Critical couplings of the well r/(1 + r)⁷, from Birman–Schwinger traces

In the continuum in three dimensions, H = −∇² − g v(r) (ħ = 1, mass ½), with v(r) = r/(1 + r)⁷. Bound states with ℓ = 0 appear at couplings g₁ < g₂ < …. Bound the first two from the sums Tₙ = Σⱼ gⱼ⁻ⁿ, then repeat for v multiplied by 1/(1 + r)² and for v multiplied by r/(1 + r).

Bounds are rounded outwards (lower ones down, upper ones up). Percentages come from the printed numbers.

At zero energy the reduced radial function obeys f″ = −g v f. Starting from f(∞) = 1, it is regular when the Jost function D(g), its value at r = 0, vanishes. With y = 1 + r and f = Σ(−g)ⁿfₙ, f₀ = 1, the step from v fₙ to fₙ₊₁ turns y^(−p) into y^(2−p)/((p − 1)(p − 2)). With D = Σ(−g)ⁿdₙ:

v f₀ = 1/y⁶ − 1/y⁷
f₁ = 1/(20y⁴) − 1/(30y⁵)
d₁ = 1/20 − 1/30 = 1/60 ≈ 0.01666667
v f₁ = 1/(20y¹⁰) − 1/(12y¹¹) + 1/(30y¹²)
f₂ = 1/(1440y⁸) − 1/(1080y⁹) + 1/(3300y¹⁰)
d₂ = 1/1440 − 1/1080 + 1/3300 = 17/237600 ≈ 0.00007154882
v f₂ = 1/(1440y¹⁴) − 7/(4320y¹⁵) + 73/(59400y¹⁶) − 1/(3300y¹⁷)
f₃ = 1/(224640y¹²) − 1/(112320y¹³) + 73/(12474000y¹⁴) − 1/(792000y¹⁵)
d₃ = 1/224640 − 1/112320 + 73/12474000 − 1/792000 = 179/1297296000 ≈ 1.379793×10⁻⁷
d₄ = 499/3315375360000, d₅ ≈ 1.054378×10⁻¹³, d₆ ≈ 5.141391×10⁻¹⁷

Decimals are shown rounded, and later steps use unrounded values. D is the determinant Π(1 − g/gⱼ) of a positive kernel, so T₁ = d₁, T₂ = d₁T₁ − 2d₂, and so on by Newton's identities:

T₂ = 1/3600 − 17/118800 = 1/7425 ≈ 0.00013468013
T₃ = 1/445500 − 17/14256000 + 179/432432000 = 317/216216000 ≈ 1.4661265×10⁻⁶
T₄ = 317/12972960000 − 17/1764180000 + 179/77837760000 − 499/828843840000 ≈ 1.6496848×10⁻⁸
T₅ ≈ 1.8664959×10⁻¹⁰, T₆ ≈ 2.1139696×10⁻¹²

Positivity means Tₙ^(−1/n) < g₁ < Tₙ₋₁/Tₙ. By Bonferroni's inequalities, the first zero of D cut off at order n is a lower bound for odd n and an upper one for even n. A validated node count gives 88.271648 < g₁ < 88.271649, and brackets give each printed bound's relative error, from the middle of that interval.

n | Tₙ^(−1/n) | Tₙ₋₁/Tₙ | zero at order n
1 | 60.0 (32%) | none | 60.0 (32%)
2 | 86.1 (2.5%) | 123.8 (40%) | none
3 | 88.02 (0.29%) | 91.9 (4.1%) | 87.0 (1.4%)
4 | 88.236 (0.040%) | 88.88 (0.69%) | 88.351 (0.090%)
5 | 88.2662 (0.0062%) | 88.39 (0.13%) | 88.2682 (0.0039%)
6 | 88.27076 (0.0010%) | 88.294 (0.025%) | 88.27176 (0.00013%)

Four traces also define a 2×2 Ritz problem, (T₁ − gT₂)(T₃ − gT₄) = (T₂ − gT₃)², or g² − 1072.207g + 87126.42 = 0. Its roots G₁ ≈ 88.576 and G₂ ≈ 983.63 give g₁ ≤ 88.58, 2.0 times closer than T₃/T₄, and g₂ ≤ 984. Taking G₂⁻⁴ ≈ 1.07×10⁻¹² out of T₄ raises that trace's bound from 88.2368 to g₁ ≥ 88.2382, which removes 4.0% of its error. Taking G₁⁻² ≈ 0.00012746 out of T₂ gives g₂ ≥ 372, which is 17% below the node count's g₂ ≈ 446.19.

For v multiplied by 1/(1 + r)²:
v f₀ = 1/y⁸ − 1/y⁹
f₁ = 1/(42y⁶) − 1/(56y⁷)
d₁ = 1/42 − 1/56 = 1/168 ≈ 0.005952381
v f₁ = 1/(42y¹⁴) − 1/(24y¹⁵) + 1/(56y¹⁶)
f₂ = 1/(6552y¹²) − 1/(4368y¹³) + 1/(11760y¹⁴)
d₂ = 1/6552 − 1/4368 + 1/11760 = 1/114660 ≈ 8.721437×10⁻⁶
v f₂ = 1/(6552y²⁰) − 5/(13104y²¹) + 1/(3185y²²) − 1/(11760y²³)
f₃ = 1/(2240784y¹⁸) − 1/(995904y¹⁹) + 1/(1337700y²⁰) − 1/(5433120y²¹)
d₃ = 1/2240784 − 1/995904 + 1/1337700 − 1/5433120 = 683/120778257600 ≈ 5.654991×10⁻⁹
d₄ ≈ 2.058667×10⁻¹²
T₂ = 1/28224 − 1/57330 = 11/611520 ≈ 0.00001798796
T₃ = 11/102735360 − 1/19262880 + 683/40259419200 = 2581/35786150400 ≈ 7.212287×10⁻⁸
T₄ ≈ 4.293028×10⁻¹⁰ − 1.568809×10⁻¹⁰ + 3.366066×10⁻¹¹ − 8.234666×10⁻¹² ≈ 2.978479×10⁻¹⁰
Then g² − 3049.076g + 677930.4 = 0, so 240.717 ≤ g₁ ≤ 241.47 and, from T₂, 1093 ≤ g₂ ≤ 2808.

For v multiplied by r/(1 + r):
v f₀ = 1/y⁶ − 2/y⁷ + 1/y⁸
f₁ = 1/(20y⁴) − 1/(15y⁵) + 1/(42y⁶)
d₁ = 1/20 − 1/15 + 1/42 = 1/140 ≈ 0.007142857
v f₁ = 1/(20y¹⁰) − 1/(6y¹¹) + 29/(140y¹²) − 4/(35y¹³) + 1/(42y¹⁴)
f₂ = 1/(1440y⁸) − 1/(540y⁹) + 29/(15400y¹⁰) − 1/(1155y¹¹) + 1/(6552y¹²)
d₂ = 1/1440 − 1/540 + 29/15400 − 1/1155 + 1/6552 = 271/21621600 ≈ 0.00001253376
d₃ = 9511/977728752000, d₄ ≈ 4.237877×10⁻¹²
T₂ = 1/19600 − 271/10810800 = 491/18918900 ≈ 0.00002595288
T₃ = 491/2648646000 − 271/3027024000 + 9511/325909584000 = 4457/35646360750 ≈ 1.250338×10⁻⁷
T₄ ≈ 8.930986×10⁻¹⁰ − 3.252873×10⁻¹⁰ + 6.948319×10⁻¹¹ − 1.695151×10⁻¹¹ ≈ 6.203430×10⁻¹⁰
Then g² − 2543.840g + 470889.6 = 0, so 200.376 ≤ g₁ ≤ 201.00 and, from T₂, 913 ≤ g₂ ≤ 2343.

In these two cases node counts give g₁ ≈ 240.787 and 200.434, and g₂ ≈ 1300.0 and 1085.6, so g₂/g₁ goes from 5.05 to 5.40 and 5.42. Bargmann's 1/T₁ now falls short of g₁ by 30% and 30%, and T₂^(−1/2) by 2.1% and 2.1%.